Two-sided bounds on the ionization energies of nitrosyl chloride

Nitrosyl chloride, ClNO, lies in the yz plane, with z pointing from N to O and Cl on the +y side. It has Cl–N = 2.00 Å, N–O = 1.14 Å and ∠ClNO = 114°. Ĥ is the Coulomb Hamiltonian of 18 electrons (14 more are frozen) in 11 orbitals: 7a′² 8a′² 9a′² 10a′² 11a′² 2a″² 3a″² 12a′² 13a′² of Hartree–Fock (RHF) in cc-pVDZ, and the lowest 2 of the 3 virtual combinations closest to the STO-3G space. Its rounded integrals define a finite-basis problem, not the continuum one. Energies are in eV, with totals counted from E(RHF) = −588.713 Eh. The Fock levels are 7a′ −46.08 (59% on O), 8a′ −29.90 (68% on Cl), 9a′ −26.46 (50% on O), 10a′ −21.06 (60% on O), 11a′ −20.83 (50% on N), 2a″ −19.83 (58% on O), 3a″ −12.28, 12a′ −12.28, 13a′ −11.59 (57% on Cl), 4a″ 2.30 (59% on N) and 14a′ 2.96 (53% on N). Percentages are uncertified weights of orbitals on atoms and, below, of vectors in excitations i → a of the RHF determinant (only the largest are listed).

ψ is the lowest of 642 ¹A′ states (in Cs). Bound the vertical ionization energies I₁ ≤ I₂ ≤ …, counted within each symmetry, to ²A′ and ²A″ states of ClNO⁺ in the same orbitals, with trial spaces of up to n + 1 holes and n particles (1h, 2h1p, …) and sharp floors under higher levels. Bounds are rounded outwards. Widths are taken from the printed bounds; other table entries, intermediate steps and diagnostics use unrounded values.

As exceptions, the intervals for I + ε and comparisons between bounds come from the printed numbers. In the tables, the Ritz value θ₁ is an upper bound, and so is rounded up.

A converged Temple bound fixes ψ's energy at −2.9683. Counted from there, Ritz values θ_j are upper bounds on I_j. Let W be the Gram matrix of their residuals, with W₁₁ = σ₁². Let β_m be level m + 1, rounded down after an untimed diagonalization and proved by a Cholesky factorization, so that I_(m+1) ≥ β_m. If θ_m < β_m, the eigenvalues of the m×m matrix θ_j δ_jk − W_jk/√((β_m − θ_j)(β_m − θ_k)) are lower bounds on I₁ to I_m (Lehmann; Temple for m = 1).

²A′ has 2760 states, beginning with 68% 13a′ hole, 65% 12a′ hole, 41% 3a″ 13a′ → 4a″ and 31% 13a′² → 14a′, and β₁ = 11.13, β₂ = 15.50 and β₃ = 15.94. The bare 13a′ hole has θ = 11.587 + 2.968, and 30% of its variance is from 2h1p terms; its largest part is 21% 2a″² 13a′ → 4a″². At 4h3p, θ₁ = 10.868, θ₂ = 11.187, W₁₁ = 2.994, W₂₂ = 3.063 and |W₁₂| = 0.3372. Temple gives I₁ ≥ 10.868 − 2.994/(11.13 − 10.868) ≈ −0.6. For m = 2 the diagonal is 10.868 − 2.994/4.632 = 10.22 and 11.187 − 3.063/4.313 = 10.48, and the coupling 0.3372/√(4.632×4.313) = 0.0754, so I₁ ≥ 10.20 and I₂ ≥ 10.49.
space | size | ms | θ₁ | σ₁ | I₁ ≥ (m = 1) | I₁ ≥ (m = 2) | I₁ ≥ (m = 3) | I₂ without β₁
1h | 7 | 26 | 14.56 | 10.9 | – | −446 | – | [−111.58, 15.25]
2h1p | 88 | 25 | 13.18 | 9.25 | – | −43.78 | – | [−23.41, 13.75]
3h2p | 610 | 51 | 11.03 | 3.34 | −101 | 8.20 | – | [8.71, 11.38]
4h3p | 1780 | 900 | 10.87 | 1.73 | −0.55 | 10.20 | 8.08 | [10.49, 11.19]
At 3h2p, m = 2 is 40 times as tight as Temple.

²A″ has 2685 states, beginning with 81% 3a″ hole, 73% 13a′² → 4a″, 63% 12a′ 13a′ → 4a″ and 67% 3a″ 13a′ → 14a′, and β₁ = 14.61, β₂ = 15.51 and β₃ = 16.39. The bare 3a″ hole has θ = 12.279 + 2.968, and 18% of its variance is from 2h1p terms; its largest part is 22% 2a″² 3a″ → 4a″². At 3h2p, Temple gives I₁ ≥ 11.363 − 3.495²/(14.61 − 11.363) ≈ 7.60.
space | size | ms | θ₁ | σ₁ | I₁ ≥ (m = 1) | I₁ ≥ (m = 2) | I₁ ≥ (m = 3)
1h | 2 | 18 | 15.25 | 10.7 | – | – | –
2h1p | 83 | 25 | 13.79 | 10.1 | −109 | – | –
3h2p | 605 | 55 | 11.37 | 3.49 | 7.60 | −184 | –
4h3p | 1775 | 1100 | 11.18 | 1.81 | 10.22 | 10.42 | 10.54
At 4h3p, m = 3 is 1.5 times as tight as Temple. At 3h2p, m = 2 is 52 times looser than Temple.

The best bounds, including those from β, compare with Koopmans' theorem (ε is the Fock level, as rounded) as follows, for the distinct tabulated levels enclosed to within 2 eV:
state | largest part | I | width/I | Koopmans' −ε | I + ε
1 ²A′ | 68% 13a′ hole | [10.20, 10.87] | 6.4% | 11.59 | [−1.39, −0.72]
1 ²A″ | 81% 3a″ hole | [10.54, 11.18] | 5.9% | 12.28 | [−1.74, −1.10]
2 ²A′ | 65% 12a′ hole | [11.13, 11.19] | 0.54% | 12.28 | [−1.15, −1.09]

The order of 1 ²A′ and 1 ²A″ is not decided.